Three particles on a line with contact forces, of masses 3, 1 and 1

In the 1D continuum (ħ = 1), three particles with masses 3, 1 and 1 have
H = p₁²/6 + p₂²/2 + p₃²/2 − 6δ(x₁₂) − δ(x₁₃) − 2δ(x₂₃).
E is the bottom of the spectrum at zero total momentum, with no exchange symmetry imposed. Here xᵢⱼ = xᵢ − xⱼ.

Final and intermediate bounds are rounded outwards (lower ones down, upper ones up). Percentage gaps come from the printed bounds.

1. Pairs. If the momentum k is conjugate to a separation x, the lowest level of ak² − gδ(x) is −g²/(4a). A sum of such terms is at least the sum of their minima, and repulsions can be dropped. If each particle splits its kinetic energy equally among its pairs, they get a = 1/3, 1/3, 1/2, and E ≥ −(36/(1/3) + 1/(1/3) + 4/(1/2))/4 = −29.75.

2. Better shares. Each of these momenta is conjugate to its pair's separation, and is squared using p₁ + p₂ + p₃ = 0:
k₁₂ = p₁/3 − 2p₂/3, k₁₂² = p₁²/3 + 2p₂²/3 − 2p₃²/9
k₁₃ = p₁/20 − 0.95p₃, k₁₃² = p₁²/20 − 0.0475p₂² + 0.95p₃²
k₂₃ = 0.15p₂ − 0.85p₃, k₂₃² = −0.1275p₁² + 0.15p₂² + 0.85p₃²
The kinetic energy is at least 0.654k₁₂² + 0.235k₁₃² + 0.496k₂₃², term by term:
p₁²: (1/3)·0.654 + 0.05·0.235 − 0.1275·0.496 ≤ 1/6
p₂²: (2/3)·0.654 − 0.0475·0.235 + 0.15·0.496 ≤ 1/2
p₃²: −(2/9)·0.654 + 0.95·0.235 + 0.85·0.496 ≤ 1/2
So E ≥ −(36/0.654 + 1/0.235 + 4/0.496)/4 ≥ −16.85.

3. Local energy. The kinks of ψ = exp(−(1/4)(18|x₁₂| + 3|x₁₃| + 4|x₂₃|)) cancel every δ. With the particles in a given order, ψ decays along each gap at a rate that sums the coefficients across it. Let Q = Σ (change of rate at a particle)²/(its mass). With rates in units of 1/4, Hψ/ψ = −(1/32)Q. Up to symmetry the orders are
123: rates 21, 7; Q = 21²/3 + 14² + 7² = 392
132: rates 21, 22; Q = 21²/3 + 1² + 22² = 632
213: rates 22, 7; Q = 22² + 15²/3 + 7² = 608
By Barta's inequality the worst order, 132, gives E ≥ −(1/32)·632 = −19.75.

4. The same ψ as a trial state. An order's weight is its relative multiplicity (1 unless marked) over the product of its rates:
Σ weights = 1/147 + 1/462 + 1/154 = 25/1617 ≤ 0.015461,
Σ weights·Q = 392/147 + 632/462 + 608/154 = 1844/231 ≥ 7.9826,
so E ≤ −(1/32)·7.9826/0.015461 ≤ −16.13.

Result: −16.85 ≤ E ≤ −16.13. Relative to the trial state's total binding, 16.13, the gaps are 84.4% (equal shares), 4.5% (tuned shares) and 22.4% (local energy). Orders equivalent to 132 hold 14.0% of ψ², and those equivalent to 123, with the largest weight, hold 44.0%.

The same argument bounds each pair of fragments. Their largest Q add up to one of these values, each shown for one split:
23 and 1: 4² + 4² = 32
13 and 2: 3²/3 + 3² = 12
12 and 3: 18²/3 + 18² = 432
So the break-up threshold is at least −(1/32)·432 = −13.5, and the cluster is bound by at least 2.63.

Second case. Three particles with masses 1, 1 and 3 have
H = p₁²/2 + p₂²/2 + p₃²/6 − 3δ(x₁₂) − 3δ(x₁₃) − δ(x₂₃).

1. Pairs. If each particle splits its kinetic energy equally among its pairs, they get a = 1/2, 1/3, 1/3, and E ≥ −(9/(1/2) + 9/(1/3) + 1/(1/3))/4 = −12.

2. Better shares. Each of these momenta is conjugate to its pair's separation, and is squared using p₁ + p₂ + p₃ = 0:
k₁₂ = p₁/3 − 2p₂/3, k₁₂² = p₁²/3 + 2p₂²/3 − 2p₃²/9
k₁₃ = 0.55p₁ − 0.45p₃, k₁₃² = 0.55p₁² − 0.2475p₂² + 0.45p₃²
k₂₃ = 2p₂/3 − p₃/3, k₂₃² = −2p₁²/9 + 2p₂²/3 + p₃²/3
The kinetic energy is at least 0.728k₁₂² + 0.56k₁₃² + 0.229k₂₃², term by term:
p₁²: (1/3)·0.728 + 0.55·0.56 − (2/9)·0.229 ≤ 1/2
p₂²: (2/3)·0.728 − 0.2475·0.56 + (2/3)·0.229 ≤ 1/2
p₃²: −(2/9)·0.728 + 0.45·0.56 + (1/3)·0.229 ≤ 1/6
So E ≥ −(9/0.728 + 9/0.56 + 1/0.229)/4 ≥ −8.201.

3. Local energy. The kinks of ψ = exp(−(3/4)(2|x₁₂| + 3|x₁₃| + |x₂₃|)) cancel every δ. With rates in units of 3/4, Hψ/ψ = −(9/32)Q. Up to symmetry the orders are
123: rates 5, 4; Q = 5² + 1² + 4²/3 = 94/3
132: rates 5, 3; Q = 5² + 2²/3 + 3² = 106/3
213: rates 3, 4; Q = 3² + 1² + 4²/3 = 46/3
By Barta's inequality the worst order, 132, gives E ≥ −(9/32)·(106/3) = −159/16 ≥ −9.938.

4. The same ψ as a trial state.
Σ weights = 1/20 + 1/15 + 1/12 = 0.2,
Σ weights·Q = (94/3)/20 + (106/3)/15 + (46/3)/12 = 5.2,
so E ≤ −(9/32)·5.2/0.2 = −117/16 ≤ −7.312.

Result: −8.201 ≤ E ≤ −7.312. Relative to the trial state's total binding, 7.312, the gaps are 64.1% (equal shares), 12.2% (tuned shares) and 35.9% (local energy). Orders equivalent to 132 hold 33.3% of ψ², and those equivalent to 213, with the largest weight, hold 41.7%.

The same argument bounds each pair of fragments. Their largest Q add up to one of these values, each shown for one split:
23 and 1: 1² + 1²/3 = 4/3
13 and 2: 3² + 3²/3 = 12
12 and 3: 2² + 2² = 8
So the break-up threshold is at least −(9/32)·12 = −3.375, and the cluster is bound by at least 3.937.

Third case. Three particles with masses 1, 1 and 3 have
H = p₁²/2 + p₂²/2 + p₃²/6 − δ(x₁₂) − 3δ(x₁₃) − δ(x₂₃).

1. Pairs. If each particle splits its kinetic energy equally among its pairs, they get a = 1/2, 1/3, 1/3, and E ≥ −(1/(1/2) + 9/(1/3) + 1/(1/3))/4 = −8.

2. Better shares. Each of these momenta is conjugate to its pair's separation, and is squared using p₁ + p₂ + p₃ = 0:
k₁₂ = p₁/5 − 0.8p₂, k₁₂² = p₁²/5 + 0.8p₂² − 0.16p₃²
k₁₃ = 0.7p₁ − 0.3p₃, k₁₃² = 0.7p₁² − 0.21p₂² + 0.3p₃²
k₂₃ = 0.9p₂ − p₃/10, k₂₃² = −0.09p₁² + 0.9p₂² + p₃²/10
The kinetic energy is at least 0.394k₁₂² + 0.647k₁₃² + 0.356k₂₃², term by term:
p₁²: 0.2·0.394 + 0.7·0.647 − 0.09·0.356 ≤ 1/2
p₂²: 0.8·0.394 − 0.21·0.647 + 0.9·0.356 ≤ 1/2
p₃²: −0.16·0.394 + 0.3·0.647 + 0.1·0.356 ≤ 1/6
So E ≥ −(1/0.394 + 9/0.647 + 1/0.356)/4 ≥ −4.815.

3. Local energy. The kinks of ψ = exp(−(1/4)(2|x₁₂| + 9|x₁₃| + 3|x₂₃|)) cancel every δ. With rates in units of 1/4, Hψ/ψ = −(1/32)Q. Up to symmetry the orders are
123: rates 11, 12; Q = 11² + 1² + 12²/3 = 170
132: rates 11, 5; Q = 11² + 6²/3 + 5² = 158
213: rates 5, 12; Q = 5² + 7² + 12²/3 = 122
By Barta's inequality the worst order, 123, gives E ≥ −(1/32)·170 = −85/16 ≥ −5.313.

4. The same ψ as a trial state.
Σ weights = 1/132 + 1/55 + 1/60 = 7/165 ≤ 0.042425,
Σ weights·Q = 170/132 + 158/55 + 122/60 = 1022/165 ≥ 6.1939,
so E ≤ −(1/32)·6.1939/0.042425 ≤ −4.562.

Result: −4.815 ≤ E ≤ −4.562. Relative to the trial state's total binding, 4.562, the gaps are 75.4% (equal shares), 5.5% (tuned shares) and 16.5% (local energy). Orders equivalent to 123 hold 17.9% of ψ², and those equivalent to 132, with the largest weight, hold 42.9%.

The same argument bounds each pair of fragments. Their largest Q add up to one of these values, each shown for one split:
23 and 1: 3² + 3²/3 = 12
13 and 2: 9² + 9²/3 = 108
12 and 3: 2² + 2² = 8
So the break-up threshold is at least −(1/32)·108 = −3.375, and the cluster is bound by at least 1.187.